Bounds on the magnetization of the ionic Hubbard model on the orthogonal-dimer chain at n = 3/2

Spin-½ electrons move on an infinite one-dimensional lattice with sites A, B, C and D in each cell. Each cell's bonds, with the far end's cell offset in brackets, are of three types:
  α (sides): A–B, A–C, B–D, C–D, with t = 1
  β (dimers): B–C, with t = 2
  γ (dimers): D–A(1), with t = 2
Each site has three bonds.

  H = −Σ_bonds t T_ij + Σ_sites [U d_i + ε n_i],

with T_ij = Σ_σ (c†_iσ c_jσ + h.c.), n_i = n_i↑ + n_i↓ and d_i = n_i↑ n_i↓. Here U = 10; ε = 3 on A and D; ε = −3 on B and C. There are n = 3/2 electrons per site, or 6 per cell. Let m be twice the total Sᶻ per site, and e(m) the lowest energy per site at that m. How large can m be in a ground state, with and without a field term −b m?

Bounds are rounded outwards (lower ones down, upper ones up), and the lines' intercepts down. Percentages come from the printed numbers, and the percentage of saturation is rounded up.

Lower bounds come from Anderson's argument. In a symmetry-averaged state equivalent terms have equal means, so one cell of H − μ Σ n_i − 2bSᶻ has the same mean as any cluster operator h with the same total coefficient for each type of term. That mean is at least the lowest level of h over all particle numbers. The equivalent sites are A ~ D and B ~ C. The coefficients are optimized on the sites B0 C0 D0 A1, and then on A0 B0 C0 D0 A1 B1 C1 D1, there with T_ij and S_i·S_j allowed on further pairs (S_i the spin at i), in 10 s a point. Sites are named by position, so B1 is site B of cell 1. Upper bounds are from matrix-product states of bond dimension up to 56. The gap between the two is given relative to the energy 0.4724 that the lowest trial state gains over uncorrelated sites, filled at random so as to minimize just the on-site terms. These have energy 3.5000.

At m = 3/8, with sites numbered from 1 as listed, the coefficients on four sites, at μ = 9.77 and b = 0.77, round to
  h = −4(T_13 + T_23)/2 − 2 T_12 − 2 T_34 + 19.11 d_3 + 0.89 d_4 + 20(d_1 + d_2)/2 − 12.3 n_3 − 1.24 n_4 − 25.54(n_1 + n_2)/2 − 1.54 Sᶻ_3 − 1.54 Sᶻ_4 − 3.08(Sᶻ_1 + Sᶻ_2)/2.
With 0, 1, 2, … electrons the lowest levels are about 0.00, −17.47, −31.21, −40.86, −45.50, −46.856, −46.863, −46.854, −38.16. The proved minimum gives e ≥ [−46.8628 + 9.77 × 6 + 0.77 × 1.5]/4 ≥ 3.2280. A separate certificate, not shown, has less rounded coefficients, and its own minimum over all particle numbers gives 3.2291.

The table's other lower bounds, including all those on 8 sites, come from separate certificates that are not shown. Unless stated otherwise, what follows uses the better lower bound in each row. Full polarization is m = 1/2. Each certificate holds at every m, as a line of slope b below e(m).
m | lower bound, 4 sites | lower bound, 8 sites | upper bound | gap | the better bound's line
0 | 2.9398 | 3.0252 | 3.0276 | 0.51% | 3.0252
1/8 | 3.0359 | 3.1066 | 3.1124 | 1.2% | 3.0209 + 0.685m
1/6 | 3.0681 | 3.1353 | 3.1408 | 1.2% | 3.0201 + 0.691m
1/4 | 3.1325 | 3.1933 | 3.1984 | 1.1% | 3.018 + 0.701m
1/3 | 3.1969 | 3.2533 | 3.2569 | 0.76% | 3.0133 + 0.72m
3/8 | 3.2291 | 3.2833 | 3.2865 | 0.68% | 3.0129 + 0.721m
1/2 | 3.3260 | 3.3735 | 3.3758 | 0.49% | –
At full polarization any large enough b will do, so no line is listed.

Without a field, no line may lie above a trial energy at the ground state's m. Here the state with m = 0 reaches 3.0276, so m ≤ (3.0276 − 3.0209)/0.685 ≤ 0.01. That is 2% of saturation at most. By convexity and spin reversal e(0) is the minimum, so full polarization costs at least 3.3735 − 3.0276 = 0.3459 and at most 3.3758 − 3.0252 = 0.3506 per site. To beat the state with m = 1/4, saturation needs b ≥ (3.3735 − 3.1984)/0.25 ≥ 0.700.

In a field, m minimizes e − bm. A line a + sm and a trial value Φ of e − bm then require a + (s − b)m ≤ Φ.
  At b = 0.1 the state with m = 0 reaches 3.0276, so m ≤ (3.0276 − 3.0209)/(0.685 − 0.1) ≤ 0.02.
  At b = 0.3 the state with m = 0 reaches 3.0276, so m ≤ (3.0276 − 3.0209)/(0.685 − 0.3) ≤ 0.02.
  At b = 0.4 the state with m = 0 reaches 3.0276, so m ≤ (3.0276 − 3.0209)/(0.685 − 0.4) ≤ 0.03.
  At b = 0.6 the state with m = 0 reaches 3.0276, so m ≤ (3.0276 − 3.0209)/(0.685 − 0.6) ≤ 0.08.

Convexity also brackets the field that holds a given m between chords:
  m = 1/8: b ≥ (3.1066 − 3.0276)/0.125 ≥ 0.63 and b ≤ (3.3758 − 3.1066)/0.375 ≤ 0.72
  m = 1/6: b ≥ (3.1353 − 3.0276)/(1/6) ≥ 0.64 and b ≤ (3.3758 − 3.1353)/(1/3) ≤ 0.73
  m = 1/4: b ≥ (3.1933 − 3.0276)/0.25 ≥ 0.66 and b ≤ (3.3758 − 3.1933)/0.25 ≤ 0.73
  m = 1/3: b ≥ (3.2533 − 3.0276)/(1/3) ≥ 0.67 and b ≤ (3.3758 − 3.2533)/(1/6) ≤ 0.74
  m = 3/8: b ≥ (3.2833 − 3.1408)/(5/24) ≥ 0.68 and b ≤ (3.3758 − 3.2833)/0.125 ≤ 0.74